How small can Lr⁴⁺ be?

The lawrencium ion Lr⁴⁺ has 99 electrons and a fixed nucleus, with H = Σᵢ(−½∇ᵢ² − 103/rᵢ) + W (continuum, nonrelativistic, atomic units), where W sums 1/rᵢⱼ over 4851 pairs. What do bounds on energies prove about ⟨Σrᵢ⟩, ⟨Σrᵢ²⟩ and ⟨Σ1/rᵢ²⟩ in an exact ground state, of energy E?

Bounds are rounded outwards (lower ones down, upper ones up), as are the two percentages that pin ⟨Σ1/rᵢ²⟩. The gap and percentages come from the printed numbers.

The Hartree–Fock determinant [Rn] 5f¹³ ²F° gives E ≤ −33554. So for an observable A and any number t, a lower bound L on H + tA gives, in the ground state, t⟨A⟩ ≥ L − E ≥ L + 33554. Smearing the 99 electrons to Gaussians of width s lowers their repulsion, and their difference from a screening charge (charges q shaped like exp(−r²/a²)) has a positive Coulomb energy. Dropping that square gives Onsager's inequality W ≥ Σᵢu(rᵢ) − D, with u(r) = maxₛ[Σq erf(r/√(a² + s²))/r − 1/(√(2π)s)] and D = ΣΣqq′/√(π(a² + a′²)). That leaves independent electrons, whose lowest levels we add up. At t = 0, (q, a) = (3.6, 0.02), (14.8, 0.073), (37.7, 0.22), (41.5, 0.7) gives D ≤ 12849.57 (the unrounded sum of self-energies near 259, 1197, 2577, 982 and cross terms near 794, 693, 241, 2716, 985, 2406). At a few radii, with one term for each Gaussian and the smeared electron's self-energy last, adding the terms as rounded:

r | best s | u(r) | screened charge 103 − ru
0.01 | 0.011 | 167 + 225 + 193 + 67 − 36 = 616 | 96.8
0.03 | 0.016 | 108 + 212 + 192 + 67 − 25 = 554 | 86.4
0.1 | 0.034 | 36.0 + 136.3 + 179.0 + 66.4 − 11.7 = 406.0 | 62.4
0.3 | 0.081 | 12.0 + 49.3 + 116.8 + 62.6 − 4.9 = 235.8 | 32.3
1 | 0.28 | 3.60 + 14.80 + 37.70 + 38.98 − 1.42 = 93.66 | 9.3
3 | 1.2 | 1.20 + 4.93 + 12.56 + 13.80 − 0.33 = 32.16 | 6.5

Lower bounds on the filled levels of −½∇² − 103/r + u are 1s² −4703.63, 2s² −841.59, 2p⁶ −819.52, 3s² −223.24, 3p⁶ −211.66, 3d¹⁰ −189.43, 4s² −61.57, 4p⁶ −55.90, 4d¹⁰ −45.11, 4f¹⁴ −29.98, 5s² −15.40, 5p⁶ −13.00, 5d¹⁰ −8.64, 6s² −3.90, 5f¹⁴ −3.30, 6p⁵ −3.21, so E ≥ −21212.91 − 12849.57 ≥ −34063. That gap, 509 or 1.5% of the upper bound's size, gets divided by t, so t can't be small, while a large t distorts the atom.

The virial theorem puts the kinetic energy at T ≤ 34063. Hardy's inequality gives ⟨Σ1/rᵢ²⟩ ≤ 8T ≤ 272504. Filling oscillator shells, 2 × 1.5 + 6 × 2.5 + 12 × 3.5 + 20 × 4.5 + 30 × 5.5 + 29 × 6.5 = 503.5, gives ⟨Σrᵢ²⟩ ≥ 503.5²/2T ≥ 3.7. Filling hydrogenic ones gives ⟨Σ1/rᵢ⟩ ≤ 2√((2/2 + 8/8 + 18/18 + 32/32 + 39/50)T) ≤ 808, so ⟨Σrᵢ⟩ ≥ 99²/808 ≥ 12.1. Adding tA to the one-electron potential, and refitting the screening, gives, around the best t:

A | t | L | ⟨A⟩
Σ1/rᵢ² | −0.02 | −35311 | ≤ 87850
Σ1/rᵢ² | −0.05 | −37742 | ≤ 83760
Σ1/rᵢ² | −0.1 | −45685 | ≤ 121310
Σ1/rᵢ² | 0.03 | −32537 | ≥ 33900
Σ1/rᵢ² | 0.07 | −30926 | ≥ 37542
Σ1/rᵢ² | 0.15 | −28541 | ≥ 33420
Σrᵢ | 50 | −32158 | ≥ 27.9
Σrᵢ | 100 | −30542 | ≥ 30.1
Σrᵢ | 200 | −27623 | ≥ 29.6
Σrᵢ² | 50 | −33001 | ≥ 11.0
Σrᵢ² | 100 | −32259 | ≥ 12.9
Σrᵢ² | 200 | −31032 | ≥ 12.6

With the term 100r², (q, a) = (2.4, 0.016), (8.9, 0.053), (25.2, 0.14), (62.5, 0.39) gives D ≤ 15472.81 and, per electron, the lower bounds 1s² −4661.64, 2s² −800.68, 2p⁶ −778.68, 3s² −183.65, 3p⁶ −171.99, 3d¹⁰ −149.44, 4s² −22.32, 4p⁶ −16.68, 4d¹⁰ −5.93, 4f¹⁴ 9.07, 5s² 34.65, 5p⁶ 37.46, 5d¹⁰ 42.60, 5f¹⁴ 48.98, 5g⁷ 53.65, so H + tA ≥ −16786.07 − 15472.81 ≥ −32259. Hence ⟨Σrᵢ²⟩ ≥ (−32259 + 33554)/100 ≥ 12.9. Compared with t = 0, this filling has 7 more in 5g, with 2 fewer in 6s and 5 fewer in 6p.

With the term 100r, (q, a) = (2.5, 0.017), (9.6, 0.054), (27.8, 0.15), (59, 0.4) gives D ≤ 15573.03 and, per electron, the lower bounds 1s² −4656.40, 2s² −791.31, 2p⁶ −769.75, 3s² −169.16, 3p⁶ −157.97, 3d¹⁰ −136.55, 4s² −1.83, 4p⁶ 3.67, 4d¹⁰ 14.08, 4f¹⁴ 28.41, 5s² 56.72, 5p⁶ 59.44, 5d¹⁰ 64.43, 5f¹⁴ 70.75, 5g⁷ 76.43, so H + tA ≥ −14968.77 − 15573.03 ≥ −30542. Hence ⟨Σrᵢ⟩ ≥ (−30542 + 33554)/100 ≥ 30.1.

The term −0.05/r² lowers the effective l of s states to √(¼ − 0.1) − ½ = −0.11. Then (q, a) = (3.4, 0.017), (14.1, 0.068), (37.7, 0.21), (42.4, 0.69) gives D ≤ 13062.16 and, per electron, the lower bounds 1s² −6106.38, 2s² −983.65, 2p⁶ −853.16, 3s² −255.23, 3p⁶ −218.50, 3d¹⁰ −191.90, 4s² −70.54, 4p⁶ −57.76, 4d¹⁰ −45.70, 4f¹⁴ −29.99, 5s² −17.97, 5p⁶ −13.49, 5d¹⁰ −8.77, 6s² −4.36, 5f¹⁴ −3.29, 6p⁵ −3.29, so H + tA ≥ −24679.79 − 13062.16 ≥ −37742. Hence ⟨Σ1/rᵢ²⟩ ≤ (−37742 + 33554)/(−0.05) ≤ 83760.

For comparison, per electron in the determinant's (not canonical) orbitals:

subshell | ⟨1/r²⟩ | ⟨r⟩ | ⟨r²⟩
1s | 21026 | 0.0147 | 0.000287
2s | 2407 | 0.0611 | 0.00437
2p | 805 | 0.0515 | 0.00320
3s | 576 | 0.151 | 0.0258
3p | 193 | 0.143 | 0.0234
3d | 114 | 0.123 | 0.0175
4s | 165 | 0.315 | 0.111
4p | 55.1 | 0.313 | 0.111
4d | 31.5 | 0.305 | 0.107
4f | 20.1 | 0.285 | 0.0940
5s | 45.7 | 0.631 | 0.445
5p | 15.0 | 0.652 | 0.476
5d | 7.71 | 0.708 | 0.567
5f | 3.56 | 0.886 | 0.923
6s | 8.38 | 1.41 | 2.22
6p | 2.56 | 1.55 | 2.68
sum over all 99 | 56740 | 48.3 | 45.6

So ⟨Σ1/rᵢ²⟩, of which 1s supplies 74%, is pinned between 66% and 148% of the determinant's value. The bound on ⟨Σrᵢ⟩ reaches 62% (from T alone, 25%), and that on ⟨Σrᵢ²⟩, of which 6p supplies 35%, reaches 28% (from T alone, 8.1%). Neither gets an upper bound, since for t < 0 the energy is unbounded below.